The Jordan–Wigner solution of a cluster–Ising model in a field on a pentagon

Each site has a spin ½ with Pauli matrices X, Y, Z, and a string is a product of these. Enclose the lowest eigenvalue E₀ of
  (a) H = −X₁Z₂X₃ − X₂Z₃X₄ − X₃Z₄X₅ − X₁X₄Z₅ − Z₁X₂X₅ − 2X₁X₂ − 2X₂X₃ − 2X₃X₄ − 2X₄X₅ − 2X₁X₅ − 2Z₁ − 2Z₂ − 2Z₃ − 2Z₄ − 2Z₅
  (b) H = X₁Z₂X₃ + X₂Z₃X₄ + X₃Z₄X₅ + X₁X₄Z₅ + Z₁X₂X₅ − 3X₁X₂ − 3X₂X₃ − 3X₃X₄ − 3X₄X₅ − 3X₁X₅ − Z₁ − Z₂ − Z₃ − Z₄ − Z₅
  (c) H = X₁Z₂X₃ + X₂Z₃X₄ + X₃Z₄X₅ + X₁X₄Z₅ + Z₁X₂X₅ + 2X₁X₂ + 2X₂X₃ + 2X₃X₄ + 2X₄X₅ + 2X₁X₅ − 3Z₁ − 3Z₂ − 3Z₃ − 3Z₄ − 3Z₅

Bounds, including intermediate ones, are rounded outwards (lower ones down, upper ones up). Percentages come from the rounded numbers as printed.

(a) Let aⱼ = Z₁⋯Zⱼ₋₁Xⱼ and bⱼ = Z₁⋯Zⱼ₋₁Yⱼ, which all anticommute and square to 1. The parity Π = Z₁Z₂Z₃Z₄Z₅ commutes with H. Then X₁Z₂X₃ = ia₃b₁, X₂Z₃X₄ = ia₄b₂, X₃Z₄X₅ = ia₅b₃, X₁X₄Z₅ = −ia₁b₄Π, Z₁X₂X₅ = −ia₂b₅Π, X₁X₂ = ia₂b₁, X₂X₃ = ia₃b₂, X₃X₄ = ia₄b₃, X₄X₅ = ia₅b₄, X₁X₅ = −ia₁b₅Π, Z₁ = −ia₁b₁, Z₂ = −ia₂b₂, Z₃ = −ia₃b₃, Z₄ = −ia₄b₄, Z₅ = −ia₅b₅. So H = Σ Mⱼₖ iaⱼbₖ in each sector. Rotating the a's and the b's separately makes M diagonal, so the levels are Σ ±ε over its singular values ε. The level −Σε has Π = sign det M, and each change of a sign flips Π.

For Π = 1, M = [[2, 0, 0, 1, 2], [−2, 2, 0, 0, 1], [−1, −2, 2, 0, 0], [0, −1, −2, 2, 0], [0, 0, −1, −2, 2]] and MMᵀ = [[9, −2, −2, 2, 2], [−2, 9, −2, −2, 2], [−2, −2, 9, −2, −2], [2, −2, −2, 9, −2], [2, 2, −2, −2, 9]], with characteristic polynomial x⁵ − 45x⁴ + 770x³ − 6210x² + 23485x − 33489 = (x − 9)(x² − 18x + 61)². Its roots x = ε² give
  ε² = 9, so ε = 3
  ε² = 9 − 2√5, so 2.127 < ε < 2.128, twice
  ε² = 9 + 2√5, so 3.67 < ε < 3.671, twice
As det M = 183, no mode need be excited. The lowest level is at least −2.128 − 2.128 − 3 − 3.671 − 3.671 = −14.598 and at most −14.594.

For Π = −1, M = [[2, 0, 0, −1, −2], [−2, 2, 0, 0, −1], [−1, −2, 2, 0, 0], [0, −1, −2, 2, 0], [0, 0, −1, −2, 2]] and MMᵀ = [[9, −2, −2, −2, −2], [−2, 9, −2, −2, −2], [−2, −2, 9, −2, −2], [−2, −2, −2, 9, −2], [−2, −2, −2, −2, 9]], with characteristic polynomial x⁵ − 45x⁴ + 770x³ − 6050x² + 19965x − 14641 = (x − 11)⁴(x − 1). Its roots x = ε² give
  ε² = 11, so ε = √11, four times
  ε² = 1, so ε = 1
As det M = −121, no mode need be excited. The lowest level is −1 − √11 − √11 − √11 − √11 = −1 − 4√11 ≈ −14.2665.

So −14.598 ≤ E₀ ≤ −14.594, and the ground state has Π = 1. The term-by-term bound, −25, is 71% deeper than this lower bound.

(b) For Π = 1, M = [[1, 0, 0, −1, 3], [−3, 1, 0, 0, −1], [1, −3, 1, 0, 0], [0, 1, −3, 1, 0], [0, 0, 1, −3, 1]] and MMᵀ = [[11, −6, 1, −1, 6], [−6, 11, −6, 1, −1], [1, −6, 11, −6, 1], [−1, 1, −6, 11, −6], [6, −1, 1, −6, 11]], with characteristic polynomial x⁵ − 55x⁴ + 1025x³ − 7625x² + 19375x − 15625 = (x − 25)(x² − 15x + 25)². Its roots x = ε² give
  ε² = 25, so ε = 5
  ε² = 15/2 − 5√5/2, so 1.381 < ε < 1.382, twice
  ε² = 15/2 + 5√5/2, so 3.618 < ε < 3.619, twice
As det M = 125, no mode need be excited. The lowest level is at least −1.382 − 1.382 − 3.619 − 3.619 − 5 = −15.002 and at most −14.998.

For Π = −1, M = [[1, 0, 0, 1, −3], [−3, 1, 0, 0, 1], [1, −3, 1, 0, 0], [0, 1, −3, 1, 0], [0, 0, 1, −3, 1]] and MMᵀ = [[11, −6, 1, 1, −6], [−6, 11, −6, 1, 1], [1, −6, 11, −6, 1], [1, 1, −6, 11, −6], [−6, 1, 1, −6, 11]], with characteristic polynomial x⁵ − 55x⁴ + 1025x³ − 7505x² + 21175x − 14641 = (x − 1)(x² − 27x + 121)². Its roots x = ε² give
  ε² = 1, so ε = 1
  ε² = 27/2 − 7√5/2, so 2.381 < ε < 2.382, twice
  ε² = 27/2 + 7√5/2, so 4.618 < ε < 4.619, twice
As det M = −121, no mode need be excited. The lowest level is at least −1 − 2.382 − 2.382 − 4.619 − 4.619 = −15.002 and at most −14.998.

So −15.002 ≤ E₀ ≤ −14.998, and these bounds do not separate the two parities. The term-by-term bound, −25, is 67% deeper than this lower bound.

(c) For Π = 1, M = [[3, 0, 0, −1, −2], [2, 3, 0, 0, −1], [1, 2, 3, 0, 0], [0, 1, 2, 3, 0], [0, 0, 1, 2, 3]] and MMᵀ = [[14, 8, 3, −3, −8], [8, 14, 8, 3, −3], [3, 8, 14, 8, 3], [−3, 3, 8, 14, 8], [−8, −3, 3, 8, 14]], with characteristic polynomial x⁵ − 70x⁴ + 1595x³ − 13310x² + 46585x − 58564 = (x − 4)(x² − 33x + 121)². Its roots x = ε² give
  ε² = 4, so ε = 2
  ε² = 33/2 − 11√5/2, so 2.049 < ε < 2.05, twice
  ε² = 33/2 + 11√5/2, so 5.366 < ε < 5.367, twice
As det M = 242, no mode need be excited. The lowest level is at least −2 − 2.05 − 2.05 − 5.367 − 5.367 = −16.834 and at most −16.830.

For Π = −1, M = [[3, 0, 0, 1, 2], [2, 3, 0, 0, 1], [1, 2, 3, 0, 0], [0, 1, 2, 3, 0], [0, 0, 1, 2, 3]] and MMᵀ = [[14, 8, 3, 3, 8], [8, 14, 8, 3, 3], [3, 8, 14, 8, 3], [3, 3, 8, 14, 8], [8, 3, 3, 8, 14]], with characteristic polynomial x⁵ − 70x⁴ + 1595x³ − 14750x² + 51865x − 60516 = (x − 36)(x² − 17x + 41)². Its roots x = ε² give
  ε² = 36, so ε = 6
  ε² = 17/2 − 5√5/2, so 1.705 < ε < 1.706, twice
  ε² = 17/2 + 5√5/2, so 3.753 < ε < 3.754, twice
As det M = 246, the lowest mode must be excited. The lowest level is at least −1.706 − 3.754 − 3.754 − 6 + 1.705 = −13.509 and at most −13.505.

So −16.834 ≤ E₀ ≤ −16.830, and the ground state has Π = 1. The term-by-term bound, −30, is 78% deeper than this lower bound.